Weighted clusters for the SU(3) Heisenberg model on the square lattice with third-neighbour bonds, J = (1, 0.3)

SU(3) spins, each with three colours, sit on the infinite square lattice with third-neighbour bonds. Its 2D cell has one site (A), and A(1,0) is A shifted by (1,0) cells. Each cell's four bonds form two symmetry classes:
class 1, J₁ = 1: A–A(1,0), A–A(0,1) (first neighbours, making a connected net)
class 2, J₂ = 0.3: A–A(2,0), A–A(0,2) (third neighbours, making separate nets)
H = Σ J Pᵢⱼ counts each bond once. Pᵢⱼ swaps two sites' colours. Bound the ground-state energy per site, e.

Bounds are rounded outwards (lower ones down, upper ones up), and a tiny safety margin can shift even round values. Unless stated otherwise, gaps and percentages come from the printed numbers.

Let p₁, p₂ be the means of ⟨P⟩ over each class. Then e = 2p₁ + 0.6 p₂. The contents of Young diagrams with at most three rows show 4p₁ ≥ −2 on a four-arm star (A, A(1,0), A(−1,0), A(0,1), A(0,−1)) and 4p₁ + 4p₂ ≥ −2 on an eight-arm star. Multiplying by 0.35 and 0.15 and summing gives e ≥ −1.0000.

Any state bounds e from above. These repeat a unit along the given cell vectors, perhaps with commuting or disjoint gates on top, so that interval arithmetic can evaluate them on the infinite lattice.
optimized unit | repeated by | e ≤
three unentangled spins | (1,1) (1,−2) | 10⁻⁶
one 9-site cluster | (3,0) (0,3) | −0.3863
one 9-site cluster joined by three 3-site gates | (3,0) (0,3) | −0.4716

For Anderson's cluster bound, spread one cell's total couplings, 2 for p₁ and 0.6 for p₂, over the matching terms in a cluster, to make an operator W. Averaged over its symmetry copies, ⟨W⟩ = e in the ground state, so e ≥ λ for its lowest eigenvalue λ. The weights can be tuned, and other terms added with weights that cancel over equivalent places, since neither changes that average. These are five of 38 clusters tried with tuned weights, each the best trade-off of bound and simplicity in its size range, except IV, picked as a weaker contrast:
I, a class-1 bond with three of its twelve neighbours: A, A(1,0), A(−1,0), A(1,1), A(1,−1)
II, a triangle with four of its 16 neighbours: A, A(1,0), A(−1,0), A(0,1), A(0,−1), A(0,2), A(0,−2)
III, A with its eight neighbours: A, A(1,0), A(−1,0), A(0,1), A(0,−1), A(2,0), A(−2,0), A(0,2), A(0,−2)
IV, A with four of its eight neighbours and four further sites: A, A(1,0), A(−1,0), A(0,1), A(0,−1), A(1,1), A(1,−1), A(−1,1), A(−1,−1)
V, A with its eight neighbours and two further sites: A, A(−1,0), A(1,0), A(−2,0), A(0,1), A(0,−1), A(2,0), A(0,2), A(0,−2), A(−1,1), A(−1,−1)

The table has certified lower bounds on e, with the number of free weights in brackets. The gap is from a row's best bound to the best trial state's energy, relative to 1.3383, that state's depth below the infinite-temperature energy 13/15.
cluster | sites | bonds by class | equal weights | tuned weights | added pair terms | added three-site terms | gap | seconds
I | 5 | 4+2 | −1.7289 | −1.3049 (3) | none free | −1.3041 (4) | 62% | 0.2
II | 7 | 6+4 | −1.3444 | −0.9258 (4) | none free | −0.9140 (8) | 33% | 0.5
III | 9 | 8+6 | −1.3001 | −0.8732 (2) | none free | −0.8565 (4) | 29% | 0.9
IV | 9 | 12+6 | −1.1391 | −1.1282 (2) | −1.1282 (3) | −1.1251 (9) | 49% | 0.9
V | 11 | 12+7 | −1.1211 | −0.8225 (12) | −0.7898 (26) | not run | 24% | 19
On V, tuned weights close 46% of the gap from −1.1211 and added pair terms 5.0%. The 7 sites of II beat the 9 of IV by 0.2111.

Number the sites of V from 1 to 11. Each row's terms share its weight evenly.
for | terms | equal weight | mean in a ground state of that W | tuned weight
p₁ | 1–2 | 1/6 | −0.225 | 0.4829
p₁ | 1–3 | 1/6 | −0.491 | 0.306
p₁ | 1–5, 1–6 | 1/3 | −0.046 | 0.7469
p₁ | 2–4 | 1/6 | −0.814 | 0.0548
p₁ | 2–10, 2–11 | 1/3 | −0.378 | 0.2265
p₁ | 3–7 | 1/6 | −0.955 | 0.0185
p₁ | 5–8, 6–9 | 1/3 | −0.972 | 0.0248
p₁ | 5–10, 6–11 | 1/3 | −0.714 | 0.1396
p₂ | 1–4 | 3/35 | −0.265 | 0.1292
p₂ | 1–7 | 3/35 | −0.292 | 0.1662
p₂ | 1–8, 1–9 | 6/35 | −0.029 | 0.2939
p₂ | 2–3 | 3/35 | 0.207 | 0.0169
p₂ | 5–6 | 3/35 | 0.142 | −0.0037
p₂ | 10–11 | 3/35 | 0.223 | −0.0025
Equal weights let p₁ be −0.972 on 5–8 but −0.046 on the equivalent 1–5. Tuning gives these two terms the weights 0.012 and 0.37, and both means become −0.409 in a mixture of the tuned W's lowest states. For the Young diagrams [6,3,2], [4,4,3], [5,4,2], [5,3,3], [7,2,2], W's lowest levels are −0.8224, −0.8224, −0.8224, −0.8185, −0.8148, and no other sector goes below the least of them. With these rounded weights, interval Cholesky factorization proves W ≥ −0.8225, so e ≥ −0.8225.

That optimum still tells apart operators that the lattice makes equivalent. Added terms equalize the sets (a), (b) and (c) in turn, each the best of up to four tried, using eleven of the 14 further free weights.
set | added terms | mean just before its turn | weight
(a) | P on 1–10, 1–11 | 0.667 | 0.053
(a) | P on 2–5, 2–6 | 0.510 | 0.024
(a) | P on 3–5, 3–6 | 0.284 | −0.027
(a) | P on 4–10, 4–11 | 0.144 | −0.044
(a) | P on 8–10, 9–11 | 0.147 | −0.006
(b) | P on 2–7 | 0.666 | −0.03
(b) | P on 3–4 | 0.867 | 0.03
(b) | P on 5–9, 6–8 | 0.767 | 0
(c) | P on 2–8, 2–9 | 0.411 | 0.027
(c) | P on 3–8, 3–9 | 0.559 | 0.011
(c) | P on 3–10, 3–11 | 0.349 | −0.019
(c) | P on 4–5, 4–6 | 0.377 | 0.001
(c) | P on 5–7, 6–7 | 0.446 | 0.013
(c) | P on 5–11, 6–10 | 0.340 | −0.033
The 14 earlier weights are now 0.45, 0.297, 0.695, 0.103, 0.272, 0.001, 0.044, 0.138, 0.141, 0.149, 0.295, 0.035, 0.003, −0.023. With this rounding, W ≥ −0.7910, so e ≥ −0.7910, a gain of 0.0315. With unrounded weights, the three steps bring 77%, 13% and 10% of the gain. The table's −0.7898 comes from a separate certificate, with all 26 free weights tuned to seven decimals.

The best lower bound is the table's entry for V with added pair terms, whose certificate isn't printed. So −0.7898 ≤ e ≤ −0.4716, which is 0.4716 to 0.7898 below the unentangled state's 0. Diagonalizing 10 sites with periods (3,−1) (1,3) gives an uncertified −0.3428, which the upper bound rules out for the infinite lattice.
uncertified mean | optimum of cluster V | best trial state | difference × coefficient in e
p₁ | −0.3854 | −0.2699 | 0.2310
p₂ | −0.0314 | 0.1136 | 0.0870
The last column adds up to 0.3180, which differs from cluster V's gap of 0.3182 owing to rounding.

Retuning cluster III, without added terms, at other values of J₂ gives these bounds, beside its uncertified means:
J₂ | e ≥ | p₁ | p₂
−0.3 | −1.3489 | −0.45 | 0.76
−0.1 | −1.1012 | −0.50 | 0.52
0.1 | −0.9424 | −0.50 | 0.25
0.5 | −0.8640 | −0.41 | −0.04
0.7 | −0.8994 | −0.36 | −0.13
1.1 | −1.0574 | −0.20 | −0.30
Used as a trial state at another J₂, the original ground state has energy e + (2p₂)(J₂ − 0.3), which can't be below that row's bound. Since e ≤ −0.4716, J₂ = 1.1 gives p₂ ≥ (−1.0574 + 0.4716)/1.6 ≥ −0.367 and J₂ = −0.3 gives p₂ ≤ (−1.3489 + 0.4716)/(−1.2) ≤ 0.732.